Weighted clusters for the spin-1/2 Heisenberg model in a field on the Cairo pentagonal lattice, J = (0.3, 1), h = 0.8

Spins 1/2 sit on the infinite Cairo pentagonal lattice (the dual of the tiling 3².4.3.4). Its 2D cell has six sites (A1, A2, B1 to B4), and B2(0,−1) is B2 shifted by (0,−1) cells. Each cell's ten bonds form two symmetry classes:
class 1, J₁ = 0.3: A1–B1, A1–B2(0,−1), A1–B3, A1–B4, A2–B1(1,0), A2–B2, A2–B3, A2–B4(1,1) (making a connected net)
class 2, J₂ = 1: B1–B2, B3–B4(1,0) (making dimers)
H = Σ J Sᵢ·Sⱼ − h Σ Sᶻᵢ counts each bond once, with h = 0.8 and ħ = 1. Bound the ground-state energy per site, e.

Bounds are rounded outwards (lower ones down, upper ones up), and the levels in the term-by-term sum down. Gaps and percentages come from the printed numbers.

Let c₁, c₂ be the means of ⟨S·S⟩ over each class and m(A), m(B) those of ⟨Sᶻ⟩ over each letter's sites. Then e = 0.4 c₁ + (1/3)c₂ − (4/15)m(A) − (8/15)m(B). Let each bond take the field (2/3)|J| from an A site and 0.5 |J| from a B site. One bond splits by its total Sᶻ, with levels −0.075 ± √0.023125, −0.1, 0.25 in class 1; −0.75, 0.25, −0.25, 0.75 in class 2. Term by term, e ≥ −(4/3) × 0.2271 − (1/3) × 0.75 = −0.5528.

Any state bounds e from above. These repeat a unit along the given cell vectors, perhaps with commuting or disjoint gates on top, so that interval arithmetic can evaluate them on the infinite lattice.
optimized unit | repeated by | e ≤
twelve unentangled spins | (1,1) (1,−1) | −0.2784
twelve spins with 20 commuting gates exp(−iθSᶻSᶻ), one a bond, in local axes | (1,1) (1,−1) | −0.3858
one 12-site cluster | (1,0) (0,2) | −0.3913
one 12-site cluster joined by three 4-site gates | (1,1) (1,−1) | −0.3956

For Anderson's cluster bound, spread one cell's total couplings, 2.4 for c₁, 2 for c₂, −1.6 for m(A) and −3.2 for m(B), over the matching terms in a cluster, to make an operator W. Averaged over its symmetry copies, ⟨W⟩ = 6e in the ground state, so e ≥ λ/6 for its lowest eigenvalue λ. The weights can be tuned, and other terms added with weights that cancel over equivalent places, since neither changes that average. These are six of 50 clusters tried with tuned weights, each the best trade-off of bound and simplicity in its size range, except IV, picked as a weaker contrast:
I, B1 with two of its three neighbours and two further sites: B1, A1, A2(−1,0), B4, B3(−1,0)
II, B1 with two of its three neighbours and four further sites: B1, A1, A2(−1,0), B4, B3(−1,0), A1(−1,0), A2(−1,−1)
III, a class-2 bond with its four neighbours and two further sites: B1, B2, A1, A2, A1(0,1), A2(−1,0), B3, B4(0,1)
IV, A1 with its four neighbours and four further sites: A1, B1, B3, B4, B2(0,−1), B2, B1(0,−1), B3(−1,0), B4(1,0)
V, a class-2 bond with its four neighbours and six further sites: B1, B2, A1, A2, A1(0,1), A2(−1,0), B3, B4(0,1), B4, B3(−1,0), B3(0,1), B4(1,1)
VI, B1 with its three neighbours and ten further sites: B1, B2, A1, A2(−1,0), B3, B4(0,1), A2, A1(0,1), B4, B3(−1,0), B2(−1,0), B2(0,−1), B4(1,0), B3(−1,1)

The table has certified lower bounds on e, with the number of free weights in brackets. The gap is from a row's best bound to the best trial state's energy, relative to that energy's magnitude, 0.3956.
cluster | sites | bonds by class | equal weights | tuned weights | added pair terms | added three-site terms | gap | seconds
I | 5 | 4+1 | −0.4323 | −0.4103 (2) | −0.4103 (4) | none free | 3.7% | 0.1
II | 7 | 6+1 | −0.4479 | −0.4022 (4) | −0.4019 (14) | −0.4019 (35) | 1.6% | 0.4
III | 8 | 8+1 | −0.4713 | −0.4020 (2) | −0.4019 (6) | −0.4019 (9) | 1.6% | 0.8
IV | 9 | 4+4 | −0.4336 | −0.4055 (1) | −0.4023 (5) | −0.4003 (11) | 1.2% | 1
V | 12 | 12+3 | −0.4273 | −0.3994 (5) | −0.3991 (17) | −0.3990 (40) | 0.86% | 4
VI | 14 | 12+4 | −0.4428 | −0.3976 (13) | −0.3965 (69) | not run | 0.23% | 38
On VI, tuned weights close 96% of the gap from −0.4428 and added pair terms 2.3%.

Number the sites of V from 1 to 12. Each row's terms share its weight evenly.
for | terms | equal weight | mean in a ground state of that W | tuned weight
c₁ | 1–3, 1–6, 2–4, 2–5 | 0.8 | −0.064 | 1.617
c₁ | 3–7, 4–7, 5–8, 6–8 | 0.8 | 0.235 | 0.365
c₁ | 3–9, 4–12, 5–11, 6–10 | 0.8 | −0.084 | 0.418
c₂ | 1–2 | 2/3 | −0.711 | 1.587
c₂ | 9–10, 11–12 | 4/3 | −0.719 | 0.413
m(A) | 3, 4, 5, 6 | −1.6 | 0.476 | −1.6
m(B) | 1, 2 | −0.8 | 0.019 | −2.098
m(B) | 7, 8 | −0.8 | 0.499 | −0.199
m(B) | 9, 10, 11, 12 | −1.6 | 0.015 | −0.903
Equal weights let m(B) be 0.015 on site 9 but 0.499 on the equivalent site 7. Tuning gives these two terms the weights −0.23 and −0.10, and both means become 0.025 in a mixture of the tuned W's lowest states. For total Sᶻ = 0, 1, 2, 3, 4, W's lowest levels are −2.0617, −2.3923, −2.3963, −2.3962, −2.3571, and no other sector goes below the least of them. With these rounded weights, interval Cholesky factorization proves W ≥ −2.3963, so e ≥ −0.3994.

That optimum still tells apart operators that the lattice makes equivalent. Added terms equalize the set below, the best of up to four tried, using one of the twelve further free weights.
added terms | mean beforehand | weight
SˣSˣ + SʸSʸ on 3–4, 5–6 | −0.001 | 0.238
SˣSˣ + SʸSʸ on 3–6, 4–5 | −0.006 | −0.238
The nine earlier weights are now 1.451, 0.475, 0.474, 1.468, 0.532, −1.6, −1.809, −0.261, −1.13. With this rounding, W ≥ −2.3955, so e ≥ −0.3993, a gain of 0.0001. The table's −0.3991 comes from a separate certificate, with all 17 free weights tuned to seven decimals.

The best lower bound is the table's entry for VI with added pair terms, whose certificate isn't printed. So −0.3965 ≤ e ≤ −0.3956. Diagonalizing 12 sites with periods (1,1) (1,−1) gives an uncertified −0.3965.

Retuning cluster V, without added terms, at other values of h gives these bounds, beside its uncertified means:
h | e ≥ | c₁ | c₂ | m(A) | m(B)
0.2 | −0.3056 | −0.18 | −0.65 | 0.23 | 0.01
0.4 | −0.3310 | −0.07 | −0.71 | 0.47 | 0.02
0.6 | −0.3651 | −0.07 | −0.70 | 0.47 | 0.02
1 | −0.4339 | −0.08 | −0.69 | 0.46 | 0.03
1.2 | −0.4688 | −0.08 | −0.67 | 0.45 | 0.04
1.6 | −0.6167 | 0.25 | 0.25 | 0.50 | 0.50
Used as a trial state at another h, the original ground state has energy e + (−(1/3)m(A) − (2/3)m(B))(h − 0.8), which can't be below that row's bound. Since e ≤ −0.3956, h = 1.2 gives (1/3)m(A) + (2/3)m(B) ≤ (−0.4688 + 0.3956)/(−0.4) ≤ 0.183 and h = 0.4 gives (1/3)m(A) + (2/3)m(B) ≥ (−0.3310 + 0.3956)/0.4 ≥ 0.161.